Gap of a frustration-free condensate with 4 modes

N bosons with annihilators a, b, c, d have the Hamiltonian H/N, where H = B₁†B₁ + B₂†B₂ + 2B₃†B₃ + 2B₄†B₄ + B₅†B₅ + B₆†B₆ + B₇†B₇ and
B₁ = a² − ac
B₂ = 4a² − b²
B₃ = ab − 2ac
B₄ = 2ab − b²
B₅ = 2ad − bd
B₆ = b² − 4c²
B₇ = bd − 2cd
Bound the least nonzero level Δ as N → ∞.

All bounds are rounded outwards (lower ones down, upper ones up).

H is a sum of positive terms hᵢⱼ, one for each pair of particles. On monomials in the creation operators it acts by differentiation, and is an integer matrix. It conserves n(d). Two particles: H = [[34,0,−1,−8,0], [0,10,−4,−8,0], [−2,−4,9,0,0], [−8,−4,0,8,−8], [0,0,0,−8,32]] on a²,ab,ac,b²,c²; H = [[4,−2,0], [−2,2,−2], [0,−2,4]] on ad,bd,cd; and H = 0 on any other pair. So a pair term has norm at most 37.767.

Upper bounds. A condensate φ on which every B vanishes has zero energy. Move one boson to an eigenvector of the weighted sum of ∇B∇Bᵀ/|φ|². That state is an eigenstate of H/N up to an error of order 1/√N, so each nonzero eigenvalue x is at least Δ. A search for condensates with low x gave these examples. By amplitudes a:b:c:d,
0:0:0:1 has [[4,−2,0,0], [−2,2,−2,0], [0,−2,4,0], [0,0,0,0]], x²(x − 4)(x − 6) = 0, so Δ ≤ 4.
1:2:1:0 has [[97,−48,−1,0], [−48,42,−36,0], [−1,−36,73,0], [0,0,0,0]]/6, x²(3x² − 106x + 885) = 0, so Δ ≤ (53 − √154)/3 ≤ 13.54.
1:2:1:12 has [[673,−336,−1,0], [−336,330,−324,0], [−1,−324,649,0], [0,0,0,0]]/150, x²(1875x² − 20650x + 54597) = 0, so Δ ≤ 4.409.
1:2:1:2 has [[113,−56,−1,0], [−56,50,−44,0], [−1,−44,89,0], [0,0,0,0]]/10, x²(25x² − 630x + 3771) = 0, so Δ ≤ (63 − 3√22)/5 ≤ 9.786.
1:2:1:4 has [[161,−80,−1,0], [−80,74,−68,0], [−1,−68,137,0], [0,0,0,0]]/22, x²(121x² − 2046x + 8271) = 0, so Δ ≤ (93 − 3√42)/11 ≤ 6.688.

Lower bounds. H² sums products of pair terms that coincide (≥ 0), share one particle (T) or are disjoint (R ≥ 0). If T + tR ≥ κH for n particles and some fixed t, averaging over the n-subsets of N particles gives T + tR(n − 3)/(N − 3) ≥ κH(N − 2)/(n − 2). For large N the left side is at most H², so Δ ≥ κ/(n − 2). For n = 3, κ is the least generalized eigenvalue away from the zero mode. On the classes of connected states on which H acts:
a³,a²b,a²c,ab²,abc,ac²,b³,b²c,bc²,c³: H = [[102,0,−2,−8,0,0,0,0,0,0], [0,54,−8,−8,−1,0,−24,0,0,0], [−6,−8,52,0,0,−2,0,−8,0,0], [−24,−8,0,28,−4,−8,−24,0,0,0], [0,−2,0,−8,19,−8,0,−8,0,0], [0,0,−2,−8,−4,50,0,0,0,0], [0,−8,0,−8,0,0,24,0,−8,0], [0,0,−8,0,−4,0,0,8,0,−24], [0,0,0,0,0,0,−24,0,32,0], [0,0,0,0,0,0,0,−8,0,96]], T = [[6942,8,−222,−704,32,4,192,16,0,0], [24,1720,−696,−384,2,24,−672,72,128,0], [−666,−696,1428,80,12,−118,192,−144,0,0], [−2112,−384,80,808,−72,−272,−624,32,128,0], [192,4,24,−144,212,−336,96,−72,0,0], [12,24,−118,−272,−168,1314,192,0,0,0], [192,−224,64,−208,16,64,480,0,−128,0], [48,72,−144,32,−36,0,0,128,0,−1536], [0,128,0,128,0,0,−384,0,128,0], [0,0,0,0,0,0,0,−512,0,6144]], κ = −10.42
a²d,abd,acd,b²d,bcd,c²d: H = [[42,−2,−1,−8,0,0], [−4,16,−6,−12,0,0], [−2,−6,17,0,−2,0], [−8,−6,0,12,−2,−8], [0,0,−2,−4,6,−4], [0,0,0,−8,−2,40]], T = [[576,−86,−8,−72,18,0], [−172,192,−106,−136,32,32], [−16,−106,192,48,−34,0], [−72,−68,24,104,−8,−88], [36,32,−34,−16,24,−128], [0,16,0,−88,−64,544]], κ = −0.3910
ad²,bd²,cd²: H = [[8,−4,0], [−4,4,−4], [0,−4,8]], T = [[40,−24,8], [−24,24,−24], [8,−24,40]], (κ − 4)(κ − 6) = 0, κ = 4
That proves nothing.
For n = 4, t = 1, κ is the least generalized eigenvalue away from the zero mode. On the classes of connected states on which H acts:
the 15 states connected to a⁴: κ = −4.956
the 10 states connected to a³d: κ = 2.244
a²d²,abd²,acd²,b²d²,bcd²,c²d²: H = [[50,−4,−1,−8,0,0], [−8,22,−8,−16,0,0], [−2,−8,25,0,−4,0], [−8,−8,0,16,−4,−8], [0,0,−4,−8,12,−8], [0,0,0,−8,−4,48]], T + R = [[1296,−228,−8,−128,36,0], [−456,496,−268,−352,88,64], [−16,−268,528,128,−124,16], [−128,−176,64,272,−56,−160], [72,88,−124,−112,160,−368], [0,32,8,−160,−184,1232]], κ = 4.999
ad³,bd³,cd³: H = [[12,−6,0], [−6,6,−6], [0,−6,12]], T + R = [[120,−72,24], [−72,72,−72], [24,−72,120]], (κ − 8)(κ − 12) = 0, κ = 8
That proves nothing.

Lower bounds on Δ as n grows. Knabe's version uses only the n-particle gap ε and the pair term's norm, and the other columns are κ/(n − 2):
n | largest matrix | gap ε of H ≥ | Knabe (ε − 37.767)/(n − 2) | t = 0 | t = 1 | t = 100 | seconds
3 | 10 | 3.661 | none | fails (≈ −10) | fails (≈ −10) | fails (≈ −10) | 0.02
4 | 15 | 8.366 | none | fails (≈ −4.4) | fails (≈ −2.5) | 4 | 0.04
5 | 21 | 14.42 | none | fails (≈ −2.2) | 0.509 | 4 | 0.06
7 | 36 | 24 | none | fails (≈ −0.20) | 3.71 | 4 | 0.1
10 | 66 | 36 | none | 0.968 | 4 | 4 | 0.3
15 | 136 | 55.99 | 1.40 | 1.77 | 3.99999 | 3.99999 | 0.4
25 | 351 | 95.99 | 2.53 | 2.37 | 3.99999 | 3.99999 | 3

So Δ = 4 exactly. A worst state (uncertified) at n = 25, t = 100 has mean composition 2:≈0:2:96%, against 0:0:0:100% for the best condensate above.